A lower bound from an effective Hamiltonian: one C=S bond and one lone pair of the molecule O=C=CC(=S)S with its C4–S5 bond stretched to 1.90 Å

The molecule C₃H₂OS₂ (SMILES O=C=CC(=S)S, with its heavy atoms numbered from the left), with its C4–S5 bond stretched from 1.64 to 1.90 Å. It lies in the xy plane. We keep 6 electrons in 5 localized RHF/6-31G orbitals, and freeze the other 54. Filled in the mean field: 1 = σ(C4–S5), 2 = p(S5), 3 = πz(C4–S5). Empty: 4 = πz*(C4–S5), 5 = σ*(C4–S5).
H = Σ h_pq E_pq + ½ Σ (pq|rs) (E_pq E_rs − δ_qr E_ps), where E_pq = a†_p↑ a_q↑ + a†_p↓ a_q↓. It is defined by these rounded integrals, in millihartree, with h_pq = h_qp and (pq|rs) = (qp|rs) = (rs|pq). Any others are small, and are set to zero.
h11 = −2717, h22 = −2222, h33 = −2200, h44 = −1764, h55 = −2091, h12 = −4, h15 = 100, h25 = 4, h34 = 104
(11|11) = 603, (11|22) = 351, (11|33) = 368, (11|44) = 435, (11|55) = 497, (22|22) = 452, (22|33) = 379, (22|44) = 258, (22|55) = 382, (33|33) = 402, (33|44) = 296, (33|55) = 380, (44|44) = 462, (44|55) = 376, (55|55) = 477
(12|12) = 16, (13|13) = 26, (14|14) = 35, (15|15) = 126, (23|23) = 21, (24|24) = 4, (25|25) = 21, (34|34) = 62, (35|35) = 19, (45|45) = 23
(11|12) = 2, (11|15) = 86, (11|25) = −1, (11|34) = 40, (22|15) = −66, (22|34) = −61, (33|15) = −40, (33|34) = −52, (44|15) = 101, (44|25) = −1, (44|34) = 73, (55|15) = 20, (55|25) = −1, (55|34) = −4
(12|25) = −16, (13|14) = 19, (13|35) = −10, (13|45) = 19, (14|35) = 10, (14|45) = 24, (15|34) = 68, (23|24) = −9, (35|45) = −2

The aim is a lower bound on the lowest singlet level of one symmetry from a small matrix. The search is for the few configurations that have to be treated exactly. The exact low levels and their states were computed first, by diagonalization. No proof relies on them, but they were used to pose the problem, and help to choose the symmetry, where to start, which bounds to try or keep and when to stop. A ket such as |2u20d⟩ is the normalized, spin-adapted configuration with those occupations n1, n2, …, where u and d are single electrons that raise and lower the running spin by ½ (Condon–Shortley phases, creators in orbital order). Numbers are shown rounded, so 0.00 need not be exactly zero, and bounds are rounded outwards. Any number whose inputs aren't all shown comes from unrounded values, and a list of the lowest or largest may stop within a tie.

Setting up
Every term of H conserves the parity of n3 + n4. E₁ ≤ E₂ ≤ … are the levels of H on the 28 singlet configurations of 6 electrons with n3 + n4 even.
Measure energies from ⟨22200|H|22200⟩ = 2h11 + 2h22 + 2h33 + (11|11) + (22|22) + (33|33) + 4(11|22) + 4(11|33) + 4(22|33) − 2(12|12) − 2(13|13) − 2(23|23) = −2·2717 − 2·2222 − 2·2200 + 603 + 452 + 402 + 4·351 + 4·368 + 4·379 − 2·16 − 2·26 − 2·21 = −8555. The mean field of |22200⟩, F_pq = h_pq + Σ_r n_r [(pq|rr) − ½(pr|rq)], has F11 = −718, F22 = −347, F33 = −351, F44 = 113 and F55 = 261, with the rest at most 2 in size.
The lowest diagonal energies:
  |22200⟩ at 0
  ⟨2u20d|H|2u20d⟩ = F55 − F22 − (22|55) + 2(25|25) = 261 + 347 − 382 + 2·21 = 268 (p(S5) → σ*)
  ⟨22ud0|H|22ud0⟩ = F44 − F33 − (33|44) + 2(34|34) = 113 + 351 − 296 + 2·62 = 292 (πz → πz*)
  |2udud⟩ at 608, |22002⟩ at 621

Round 1
Gershgorin's theorem, with positive weights w, comes from a square (w_g c_f ± w_f c_g)² in the amplitudes of each two coupled configurations. Outside a chosen model space, it puts H above the diagonal matrix G_f = H_ff − R_f/w_f, with R_f = Σ |H_fg| w_g over the others outside. If the model space has m configurations, then by min-max level m + 1 is at least the lowest row G_f.
Take |22200⟩ as the model space. To reach a target t, start at w = 1 and keep raising each weight to the first whole number above R_f/(H_ff − t).
Take the target t = 0.3 H_ff − 190, the best for the fold below of ten that were tried, each raised by bisection as far as limited weights allow. Six rows fall short, the worst needing 866/394 = 2.2 for |22ud0⟩, 855/628 = 1.4 for |2uudd⟩ and 892/702 = 1.3 for |22020⟩. The weights settle at 26 for |22ud0⟩; 18 for |22020⟩; 14 for |u202d⟩; 13 for |u2udd⟩; 11 for |u2dud⟩; 9 for |u220d⟩; 2 to 7 for 18 more; 1 elsewhere. For example:
  |22ud0⟩: 292 − (177·18 to |22020⟩ + 126·14 to |u202d⟩ + 5211 to 10 others)/26 = −99
Let i and j run over a model space, and on the span of the other configurations let H be at least a diagonal matrix with entries b_f > e. Completing the square in their amplitudes folds them into the effective Hamiltonian M_ij = H_ij − Σ_f H_if H_fj/(b_f − e) (Löwdin's partitioning). As H − e has no more negative eigenvalues than M − e, and M falls as e rises, level k is at least the lesser of e and M's k-th eigenvalue.
Fold into |22200⟩, with b_f = 0.3 H_ff − 190 and e = −152. This e is a round value near the best one, which was found numerically. The largest terms:
  |22020⟩: coupling 62; H_ff = 732, b_f − e = 182
  |u2udd⟩: coupling 100; H_ff = 893, b_f − e = 230
  |u2dud⟩: coupling −78; H_ff = 749, b_f − e = 187
  |02202⟩: coupling 126; H_ff = 1302, b_f − e = 353
Then:
  M11 = 0 − 126²/353 − 100²/230 − 78²/187 − … = −152.53
So E₁ ≥ −152.6.
A configuration with the coupling v to M's eigenvector costs the bound v²/(b_f − e), against a second-order estimate of v²/(H_ff − e). Moving it into the model space should save about the difference, but moving in a low configuration may instead raise every b_f.
Candidates:
  |22ud0⟩: H_ff = 292, v = 0, cost 0, estimate 0
  |22020⟩: H_ff = 732, v = 62, cost 21, estimate 4.3
  |u2udd⟩: H_ff = 893, v = 100.5, cost 44, estimate 9.7
  |u2dud⟩: H_ff = 749, v = −78, cost 33, estimate 6.8
  |02202⟩: H_ff = 1302, v = 126, cost 45, estimate 11
Moving in each pair, with a new scan of the targets for each:
  |22ud0⟩ and |22020⟩, with t = 10: E₁ ≥ −85.2
  |22ud0⟩ and |u2udd⟩, with t = 10: E₁ ≥ −87.9
  |22ud0⟩ and |u2dud⟩, with t = 90: E₁ ≥ −95.2
  |22ud0⟩ and |02202⟩, with t = 90: E₁ ≥ −116.1
  |22020⟩ and |u2udd⟩, with t = 90: E₁ ≥ −69.1
  |22020⟩ and |u2dud⟩, with t = 90: E₁ ≥ −84.4
  |22020⟩ and |02202⟩, with t = 0.3 H_ff − 60: E₁ ≥ −73.6
  |u2udd⟩ and |u2dud⟩, with t = 60: E₁ ≥ −61.9
  |u2udd⟩ and |02202⟩, with t = 0.3 H_ff − 100: E₁ ≥ −70.1
  |u2dud⟩ and |02202⟩, with t = 0.3 H_ff − 130: E₁ ≥ −83.4

Round 2
Take |22200⟩, |u2udd⟩ and |u2dud⟩ as the model space.
Take the target t = 60. Five rows fall short, the worst needing 434/208 = 2.1 for |2u20d⟩, 611/232 = 2.6 for |22ud0⟩ and 853/566 = 1.5 for |2uudd⟩. The weights settle at 6 for |2u20d⟩ and |22ud0⟩; 5 for |2uudd⟩; 3 for |2udud⟩, |22020⟩, |udud2⟩ and |2u02d⟩; 2 for 6 more; 1 elsewhere. For example:
  |22ud0⟩: 292 − (176.8·3 to |22020⟩ + 126·2 to |u202d⟩ + 558 to 8 others)/6 = 69
Fold into |22200⟩, |u2udd⟩ and |u2dud⟩, with b_f = G_f and e = −61.9. The largest terms:
  |22ud0⟩: couplings 0, 131, −124; H_ff = 292, b_f − e = 131
  |22020⟩: couplings 62, 118, −30; H_ff = 732, b_f − e = 134
  |u202d⟩: couplings 0, 99, −87; H_ff = 1329, b_f − e = 130
  |02202⟩: couplings 126, 118, −30; H_ff = 1302, b_f − e = 845
  |02022⟩: couplings 0, 100, −78; H_ff = 1760, b_f − e = 601
Then:
  M11 = 0 − 62²/134 − 126²/845 − 35²/668 − … = −51.9
  M22 = 893 − 131²/131 − 118²/134 − 99²/130 − … = 531.3
  M33 = 749 − 124²/131 − 87²/130 − 46²/165 − … = 539.1
  M23 = −116.0 + 131·124/131 + 99·87/130 + 118·30/134 + … = 129.1
  M12 = 100.5 − 62·118/134 − 126·118/845 + 19·17/348 + … = 30.3
M's lower triangle:
  |22200⟩: −51.9
  |u2udd⟩: 30.3, 531.3
  |u2dud⟩: −62.7, 129.07, 539.1
Its eigenvalues are −61.8, 415.2 and 665.1. So E₁ ≥ −61.9.
The eigenvector for E₁ is (0.99, −0.08, 0.12). Candidates:
  |22ud0⟩: H_ff = 292, v = −24.9, cost 4.7, estimate 1.75
  |22020⟩: H_ff = 732, v = 49, cost 18, estimate 3.0
  |02202⟩: H_ff = 1302, v = 112, cost 15, estimate 9.2
Moving in each pair, with a new scan of the targets for each:
  |22ud0⟩ and |22020⟩, with t = 10: E₁ ≥ −43.1
  |22ud0⟩ and |02202⟩, with t = 10: E₁ ≥ −65.2
  |22020⟩ and |02202⟩, with t = 90: E₁ ≥ −57.8

Round 3
Take |22200⟩, |u2udd⟩, |u2dud⟩, |22ud0⟩ and |22020⟩ as the model space.
Take the target t = 10. Two rows fall short, needing 434/258 = 1.7 for |2u20d⟩ and 852/616 = 1.4 for |2uudd⟩. The weights settle at 3 for |2u20d⟩ and |2uudd⟩; 2 for |2udud⟩, |udud2⟩ and |2u02d⟩; 1 elsewhere. For example:
  |2u20d⟩: 268 − (61·3 to |2uudd⟩ + 89·2 to |udud2⟩ + 391 to 8 others)/3 = 17
Fold into |22200⟩, |u2udd⟩, |u2dud⟩, |22ud0⟩ and |22020⟩, with b_f = G_f and e = −43.1. The largest terms:
  |22002⟩: couplings 19, −17, 28, −2.8, 23; H_ff = 621, b_f − e = 490
  |u220d⟩: couplings 0, −28, 46, 117, 0; H_ff = 734, b_f − e = 413
  |u202d⟩: couplings 0, 99, −87, 126, 351; H_ff = 1329, b_f − e = 840
  |02202⟩: couplings 126, 118, −30, 0, 0; H_ff = 1302, b_f − e = 1020
  |02ud2⟩: couplings 0, 92, −4.9, 126, 0; H_ff = 1457, b_f − e = 1011
  |02022⟩: couplings 0, 100, −78, 0, 126; H_ff = 1760, b_f − e = 1305
Then:
  M11 = 0 − 126²/1020 − 21²/330 − 35²/939 − … = −19.1
  M22 = 893 − 118²/1020 − 99²/840 − 92²/1011 − … = 847.9
  M33 = 749 − 87²/840 − 46²/413 − 78²/1305 − … = 726.6
  M44 = 292 − 117²/413 − 126²/840 − 126²/1011 − … = 222.1
  M45 = 176.8 − 126·351/840 − 13·21/248 + 27·26/939 + … = 124.0
M's lower triangle:
  |22200⟩: −19.1
  |u2udd⟩: 87.2, 847.9
  |u2dud⟩: −76.4, −90.7, 726.6
  |22ud0⟩: 0.9, 111.4, −121.8, 222.1
  |22020⟩: 59.8, 68.0, 11.8, 124.0, 569.5
Its eigenvalues are −43.0, 158.0, 576.0, 693.0 and 963.0. So E₁ ≥ −43.1.

A trial state for E₁
Let ψ be the normalized lowest state in a trial space of selected configurations, with the mean μ (an upper bound), the residual r = (H − μ)ψ and the variance σ² = |r|². Select |22200⟩, |u2udd⟩, |u2dud⟩, |22ud0⟩ and |22020⟩. Then μ = −24.29 and σ² = 16200. Here ψ = 0.98|22200⟩ + 0.13|22ud0⟩ − 0.10|u2udd⟩ + 0.10|u2dud⟩ − 0.09|22020⟩.
The largest |r| are 108 on |02202⟩, 34 on |u202d⟩ and 33 on |02220⟩. Add all above 30, which takes the trial space from five to eight configurations. Then μ = −34.98 and σ² = 2550.

Result
So E₁ lies in [−43.1, −34.9], a window of 8.2. Diagonalization gives E₁ = −37.71 and E₂ = 174 (computed).

A second case: the out-of-plane π electrons of the molecule O=C=CC(=S)S with its C4–S5 bond stretched to 1.90 Å

The molecule C₃H₂OS₂ (SMILES O=C=CC(=S)S, with its heavy atoms numbered from the left), with its C4–S5 bond stretched from 1.64 to 1.90 Å. Bond lengths in Å: O–C2 1.15; C2–C3 1.31; C3–C4 1.43. We keep 8 electrons in 6 localized RHF/6-31G orbitals, and freeze the other 52. Filled in the mean field: 1 = π(O–C2), 2 = π(C2–C3–C4), 3 = p(S6), 4 = π(C4–S5). Empty: 5 = π*(C4–S5), 6 = π*(O–C2–C3).
Now H has these integrals:
h11 = −2348, h22 = −2224, h33 = −1848, h44 = −1776, h55 = −1829, h66 = −1914, h12 = −94, h13 = 22, h14 = 31, h15 = −4, h16 = 12, h23 = −33, h24 = −34, h25 = 2, h26 = 28, h34 = −71, h35 = −90, h36 = −28, h45 = −128, h46 = −39, h56 = −56
(11|11) = 674, (11|22) = 260, (11|33) = 115, (11|44) = 142, (11|55) = 166, (11|66) = 440, (22|22) = 450, (22|33) = 191, (22|44) = 197, (22|55) = 316, (22|66) = 402, (33|33) = 444, (33|44) = 180, (33|55) = 271, (33|66) = 152, (44|44) = 402, (44|55) = 296, (44|66) = 171, (55|55) = 462, (55|66) = 236, (66|66) = 502
(12|12) = 15, (15|15) = 6, (16|16) = 103, (23|23) = 4, (24|24) = 8, (25|25) = 52, (26|26) = 96, (34|34) = 4, (35|35) = 34, (36|36) = 4, (45|45) = 62, (46|46) = 6, (56|56) = 13
(11|12) = 19, (11|13) = 8, (11|14) = 7, (11|15) = 40, (11|16) = 137, (11|23) = −12, (11|24) = −16, (11|25) = −27, (11|26) = −80, (11|34) = 7, (11|35) = 16, (11|36) = 23, (11|45) = 13, (11|46) = 29, (11|56) = 18, (22|13) = −6, (22|14) = −9, (22|15) = 2, (22|16) = −62, (22|23) = −9, (22|24) = −11, (22|25) = −52, (22|26) = 43, (22|34) = 16, (22|35) = 36, (22|36) = 7, (22|45) = 52, (22|46) = 11, (22|56) = −38, (33|12) = −10, (33|13) = 3, (33|14) = −5, (33|15) = −12, (33|16) = −16, (33|23) = 8, (33|24) = 15, (33|25) = 28, (33|26) = 25, (33|34) = −2, (33|35) = −51, (33|36) = −21, (33|45) = 40, (44|12) = −5, (44|13) = −4, (44|14) = 3, (44|15) = −14, (44|16) = −14, (44|23) = 10, (44|24) = 10, (44|25) = 32, (44|26) = 11, (44|34) = −3, (44|35) = 32, (44|45) = −52, (44|46) = −20, (44|56) = 6, (55|12) = −19, (55|13) = −7, (55|14) = −9, (55|15) = −23, (55|16) = −29, (55|23) = 22, (55|24) = 30, (55|25) = 60, (55|26) = 49, (55|34) = 23, (55|35) = 56, (55|36) = −4, (55|45) = 73, (55|46) = −5, (55|56) = −12, (66|12) = 31, (66|13) = −4, (66|14) = −7, (66|15) = 17, (66|16) = −26, (66|23) = −18, (66|24) = −24, (66|25) = −56, (66|26) = −55, (66|34) = 11, (66|35) = 25, (66|36) = 21, (66|45) = 30, (66|46) = 29, (66|56) = −13
(12|14) = −2, (12|16) = −15, (12|23) = −4, (12|24) = −5, (12|25) = −3, (12|26) = −33, (12|35) = −2, (12|36) = 4, (12|45) = −5, (12|46) = 6, (12|56) = 6, (13|15) = 2, (13|16) = 7, (13|35) = −3, (13|45) = −2, (14|15) = 2, (14|16) = 9, (14|26) = 2, (14|45) = −6, (15|16) = 15, (15|23) = −3, (15|24) = −4, (15|25) = −11, (15|26) = −2, (15|35) = −3, (15|45) = −5, (15|46) = 2, (16|23) = 3, (16|24) = 4, (16|25) = 10, (16|26) = 2, (16|34) = −2, (16|35) = −4, (16|45) = −7, (16|56) = 12, (23|24) = 6, (23|25) = 13, (23|26) = 5, (23|34) = 2, (23|35) = 5, (23|45) = 6, (23|46) = −2, (23|56) = 2, (24|25) = 18, (24|26) = 7, (24|34) = 3, (24|35) = 5, (24|36) = −2, (24|45) = 11, (24|46) = −2, (24|56) = 2, (25|26) = −11, (25|34) = 5, (25|35) = 11, (25|36) = −2, (25|45) = 15, (25|46) = −3, (25|56) = 15, (26|34) = 2, (26|35) = 5, (26|36) = −11, (26|45) = 13, (26|46) = −15, (26|56) = −27, (34|35) = 9, (34|45) = 13, (34|56) = −2, (35|36) = 6, (35|45) = 12, (35|56) = −3, (36|45) = −2, (36|46) = 3, (36|56) = 2, (45|46) = 8, (45|56) = −7, (46|56) = 2

The aim is a lower bound on the lowest singlet level from a small matrix. The search is for the few configurations that have to be treated exactly. Again the exact levels and states were used to pose the problem, and help to choose where to start, which bounds to try or keep and when to stop.

Setting up
E₁ ≤ E₂ ≤ … are the levels of H on the 105 singlet configurations of 8 electrons.
Measure energies from ⟨222200|H|222200⟩ = −10144. The mean field of |222200⟩ has F11 = −655, F22 = −505, F33 = −440, F44 = −348, F55 = 115, F66 = 207, F12 = −105, F13 = 17, F14 = 18, F23 = −41, F24 = −37, F34 = −36 and F56 = −102, with the rest at most 5 in size.
The lowest diagonal energies:
  |222200⟩ at 0
  ⟨222ud0|H|222ud0⟩ = F55 − F44 − (44|55) + 2(45|45) = 115 + 348 − 296 + 2·62 = 291 (π(C4–S5) → π*(C4–S5))
  ⟨22u2d0|H|22u2d0⟩ = F55 − F33 − (33|55) + 2(35|35) = 115 + 440 − 271 + 2·34 = 352 (p(S6) → π*(C4–S5))
  ⟨222u0d|H|222u0d⟩ = F66 − F44 − (44|66) + 2(46|46) = 207 + 348 − 171 + 2·6 = 396 (π(C4–S5) → π*(O–C2–C3))
  |2u22d0⟩ at 408

Round 1
Take |222200⟩ as the model space.
Take the target t = 0.2 H_ff − 330, the best for the fold below of ten that were tried, each raised by bisection as far as limited weights allow. 27 rows fall short, the worst needing 1041/563 = 1.85 for |222ud0⟩, 1413/772 = 1.8 for |2u2dud⟩ and 1400/823 = 1.7 for |u222d0⟩. The weights settle at 34 for |222ud0⟩; 32 for |2u2dud⟩; 29 for |222u0d⟩; 27 for |2u22d0⟩ and |u222d0⟩; 25 for |u22dud⟩; 3 to 24 for 98 more. For example:
  |222ud0⟩: 291 − (178·18 to |222020⟩ + 92·29 to |222u0d⟩ + 12798 to 51 others)/34 = −258
Fold into |222200⟩, with b_f = 0.2 H_ff − 330 and e = −275. This e is a round value near the best one, which was found numerically. The largest terms:
  |222020⟩: coupling 62; H_ff = 730, b_f − e = 91
  |202220⟩: coupling 52; H_ff = 992, b_f − e = 143
  |202202⟩: coupling 96; H_ff = 960, b_f − e = 137
  |022202⟩: coupling 103; H_ff = 1346, b_f − e = 214
Then:
  M11 = 0 − 96²/137 − 103²/214 − 62²/91 − … = −233.4
So E₁ ≥ −275.
Candidates:
  |222ud0⟩: H_ff = 291, v = 1.4, cost 0.625, estimate 0.0035
  |222u0d⟩: H_ff = 396, v = 7.1, cost 2.1, estimate 0.075
  |222020⟩: H_ff = 730, v = 62, cost 42, estimate 3.8
  |202202⟩: H_ff = 960, v = 96, cost 67, estimate 7.5
  |022202⟩: H_ff = 1346, v = 103, cost 50, estimate 6.5
Moving in each pair, with a new scan of the targets for each:
  |222ud0⟩ and |222u0d⟩, with t = −200: E₁ ≥ −241
  |222ud0⟩ and |222020⟩, with t = −220: E₁ ≥ −233
  |222ud0⟩ and |202202⟩, with t = 0.2 H_ff − 280: E₁ ≥ −275
  |222ud0⟩ and |022202⟩, with t = 0.2 H_ff − 280: E₁ ≥ −273
  |222u0d⟩ and |222020⟩, with t = −220: E₁ ≥ −272
  |222u0d⟩ and |202202⟩, with t = −230: E₁ ≥ −243
  |222u0d⟩ and |022202⟩, with t = −230: E₁ ≥ −252
  |222020⟩ and |202202⟩, with t = −240: E₁ ≥ −281
  |222020⟩ and |022202⟩, with t = 0.2 H_ff − 300: E₁ ≥ −289
  |202202⟩ and |022202⟩, with t = 0.2 H_ff − 310: E₁ ≥ −252

Round 2
Take |222200⟩, |222ud0⟩ and |222020⟩ as the model space.
Take the target t = −220. 20 rows fall short, the worst needing 949/572 = 1.7 for |22u2d0⟩, 1365/772 = 1.8 for |2u2dud⟩ and 1373/836 = 1.6 for |u222d0⟩. The weights settle at 8 for |2u22d0⟩, |2u2dud⟩ and |u222d0⟩; 2 to 7 for 94 more; 1 elsewhere. For example:
  |2u22d0⟩: 408 − (102·8 to |u222d0⟩ + 158·4 to |202220⟩ + 3167 to 50 others)/8 = −169
Fold into |222200⟩, |222ud0⟩ and |222020⟩, with b_f = G_f and e = −233. The largest terms:
  |222u0d⟩: couplings 7.1, −92, −9.9; H_ff = 396, b_f − e = 61
  |2220ud⟩: couplings 11, 13, −167; H_ff = 803, b_f − e = 96
  |2u2udd⟩: couplings 28, 26, 23; H_ff = 726, b_f − e = 30
  |202202⟩: couplings 96, 0, 0; H_ff = 960, b_f − e = 145
  |022202⟩: couplings 103, 0, 0; H_ff = 1346, b_f − e = 171
Then:
  M11 = 0 − 96²/145 − 103²/171 − 28²/30 − … = −209.2
  M22 = 291 − 92²/61 − 39²/30 − 103²/306 − … = −82.3
  M33 = 730 − 167²/96 − 83²/141 − 96²/427 − … = 296.8
  M23 = 178.2 + 13·167/96 − 26·23/30 − 29·83/141 + … = 150.8
  M12 = 1.4 − 28·26/30 − 10·39/30 + 7.1·92/61 + … = −24.9
M's lower triangle:
  |222200⟩: −209.2
  |222ud0⟩: −24.93, −82.3
  |222020⟩: 50.2, 150.8, 296.8
Its eigenvalues are −229.0, −118.0 and 352.2. So E₁ ≥ −233.
The eigenvector for E₁ is (0.92, 0.35, −0.19). Candidates:
  |2u22d0⟩: H_ff = 408, v = 15.8, cost 3.9, estimate 0.39
  |2u2udd⟩: H_ff = 726, v = 30.2, cost 31, estimate 0.95
  |2u2dud⟩: H_ff = 552, v = −21.1, cost 15, estimate 0.57
  |202202⟩: H_ff = 960, v = 88, cost 53, estimate 6.5
  |022202⟩: H_ff = 1346, v = 95, cost 52, estimate 5.7
Moving in each pair, with a new scan of the targets for each:
  |2u22d0⟩ and |2u2udd⟩, with t = 0.2 H_ff − 230: E₁ ≥ −201
  |2u22d0⟩ and |2u2dud⟩, with t = −130: E₁ ≥ −195
  |2u22d0⟩ and |202202⟩, with t = −170: E₁ ≥ −213
  |2u22d0⟩ and |022202⟩, with t = −190: E₁ ≥ −216
  |2u2udd⟩ and |2u2dud⟩, with t = −180: E₁ ≥ −213
  |2u2udd⟩ and |202202⟩, with t = −190: E₁ ≥ −207
  |2u2udd⟩ and |022202⟩, with t = −180: E₁ ≥ −223
  |2u2dud⟩ and |202202⟩, with t = 0.2 H_ff − 240: E₁ ≥ −217
  |2u2dud⟩ and |022202⟩, with t = −160: E₁ ≥ −206
  |202202⟩ and |022202⟩, with t = −200: E₁ ≥ −213

Round 3
Take |222200⟩, |222ud0⟩, |222020⟩, |2u22d0⟩ and |2u2dud⟩ as the model space.
Take the target t = −130. 21 rows fall short, the worst needing 908/482 = 1.9 for |22u2d0⟩, 1265/746 = 1.7 for |u222d0⟩ and 1303/793 = 1.6 for |2ud2ud⟩. The weights settle at 8 for |22u2d0⟩, |22u20d⟩ and |u222d0⟩; 7 for |2ud2ud⟩, |u22dud⟩ and |ud22ud⟩; 2 to 6 for 91 more; 1 elsewhere. For example:
  |22u2d0⟩: 352 − (90·8 to |22u20d⟩ + 150·3 to |220220⟩ + 2584 to 50 others)/8 = −117
Fold into |222200⟩, |222ud0⟩, |222020⟩, |2u22d0⟩ and |2u2dud⟩, with b_f = G_f and e = −195. The largest terms:
  |222u0d⟩: couplings 7.1, −92, −9.9, −8, 89; H_ff = 396, b_f − e = 73
  |2220ud⟩: couplings 11, 13, −167, 2, −58; H_ff = 803, b_f − e = 251
  |2u220d⟩: couplings 0, 24, 0, −86, 26; H_ff = 502, b_f − e = 70
  |2u2d20⟩: couplings −21, −17, −2.8, −4, −118; H_ff = 640, b_f − e = 159
  |2u2d02⟩: couplings 21, 27, 0, −2, −120; H_ff = 930, b_f − e = 100
  |022202⟩: couplings 103, 0, 0, 0, 0; H_ff = 1346, b_f − e = 103
Then:
  M11 = 0 − 103²/103 − 96²/246 − 52²/326 − … = −186.6
  M22 = 291 − 92²/73 − 96²/184 − 103²/300 − … = 24.1
  M33 = 730 − 167²/251 − 96²/536 − 83²/424 − … = 542.4
  M44 = 408 − 86²/70 − 102²/122 − 158²/326 − … = 42.0
  M25 = −38.9 + 92·89/73 − 96·66/184 + 27·120/100 + … = 72.5
M's lower triangle:
  |222200⟩: −186.64
  |222ud0⟩: 0.4, 24.06
  |222020⟩: 60.9, 166.5, 542.4
  |2u22d0⟩: −9.1, 66.97, −14.5, 42.05
  |2u2dud⟩: 3.6, 72.48, −1.4, 16.5, −42.1
Its eigenvalues are −193.4, −111.15, −17.1, 105.15 and 596.3. So E₁ ≥ −195.

A trial state for E₁
Select |222200⟩, |222ud0⟩, |222020⟩, |2u22d0⟩ and |2u2dud⟩. Then μ = −6.2 and σ² = 28700. Here ψ = 0.99|222200⟩ − 0.10|222020⟩ + 0.06|222ud0⟩ + 0.02|2u2dud⟩ − 0.01|2u22d0⟩.

Result
So E₁ lies in [−195, −6.2], a window of 188.8. Diagonalization gives E₁ = −35.6 and E₂ = 116 (computed).